A two-dimensional donor with Rashba coupling, in a Zeeman field

In effective atomic units, H = ½p² + ½(σ_xp_y − σ_yp_x) − 0.1σ_z − 1/r, with Pauli matrices σ. Enclose E, the second level with J_z = L_z + σ_z/2 = 1/2, in the 2D continuum.

Bounds, including intermediate ones, are rounded outwards (lower ones down, upper ones up), and each ε up to which W ≥ 0 is proved is rounded down. Gaps and percentages come from the printed numbers.

Without the attraction, H₀ has the lowest band ½p² − √((½p_y)² + (½p_x)² + 0.1²). At its minimum the spin makes an angle with the field whose cosine is 0.4, and the energy is E₀ = −0.5²/2 − 0.1²/0.5 = −0.145.

Giving 0.285p² to the attraction puts its second level in this sector, n = 3/2, at −(2/9)/0.57. Then the band of H₀ − 0.285p² starts at −0.5²/0.86 − 0.43·0.1²/0.5 ≥ −0.2993. Together, E ≥ −0.6892.

To prove E ≥ ε, show that H − ε has at most one negative eigenvalue. For a share t of the kinetic energy, write H − ε = [t(p² + λ²)/2 − 1/r] + W. The bracket is diagonal in the Sturmians, which are Coulomb functions with the common exponent λ and ⟨1/r⟩ = 1. Its entries are tλn − 1, with n = radial nodes + |m| + ½, so only the first few are negative. If W ≥ 0, then W ≥ WP(PWP)⁻¹PW for any projector P (Aronszajn), and with P on a few Sturmians that leaves a finite matrix.

Now P takes all Sturmians with n ≤ N. The upper bound is Rayleigh–Ritz's in the same shells, with its own λ, and both are checked in interval arithmetic.
N | functions | λ | t | lower | upper | gap/binding | seconds, given λ
3/2 | 3 | 0.85 | 0.59 | −0.537 | −0.32 | 0.69 | 0.009
5/2 | 5 | 0.95 | 0.48 | −0.471 | −0.443 | 0.089 | 0.009
9/2 | 9 | 0.95 | 0.47 | −0.45861 | −0.45806 | 0.0018 | 0.009
13/2 | 13 | 0.95 | 0.469 | −0.4584238 | −0.4584162 | 2.4e-5 | 0.01
19/2 | 19 | 0.95 | 0.46 | −0.458421428 | −0.458421415 | 4.1e-8 | 0.009
The binding energy obeys 0.313421415 ≤ E₀ − E ≤ 0.313421428, and relative gaps use its lower end. The earlier lower bound falls short of the best upper one by 74% (shared kinetic energy).

At N = 13/2 and λ = 0.95, a small t leaves more Sturmians with tλn < 1, and a large t makes W ≥ 0 fail sooner:
t | 1/(tλ) | W ≥ 0 is proved up to ε = | lower
0.05 | 21.1 | −0.1732 | none found
0.1 | 10.5 | −0.2021 | none found
0.3 | 3.51 | −0.3280 | −0.458435
0.469 | 2.24 | −0.4577 | −0.4584238
0.73 | 1.44 | −0.7978 | −0.798

The best Ritz function's moments (uncertified) are ⟨1/r⟩ ≈ 0.521, ⟨r⟩ ≈ 2.69, ⟨σ_xp_y − σ_yp_x⟩ ≈ −0.543 and ⟨σ_z⟩ ≈ 0.620. The weights of abs(m) = 0 and 1 are 0.8100 and 0.1900.

Other levels, bounded the same way:
sector | level | lower | upper | level − E ≥ | ≤
J_z = −1/2 | 1 | −2.15604 | −2.15603 | −1.69762 | −1.69760
J_z = 3/2 | 1 | −0.54613 | −0.54611 | −0.08771 | −0.08768
J_z = −3/2 | 1 | −0.49380 | −0.49375 | −0.03538 | −0.03532
J_z = 1/2 | 1 | −2.32578 | −2.32577 | −1.86736 | −1.86734

Varying the Zeeman field:
Zeeman field | E₀ | binding at least | at most
0 | −0.125 | 0.28529 | 0.28530
0.05 | −0.13 | 0.30040 | 0.30041
0.1 | −0.145 | 0.31342 | 0.31343
0.2 | −0.205 | 0.32362 | 0.32363
0.4 | −0.4 | 0.29618 | 0.29620
So the binding energy isn't monotonic in it.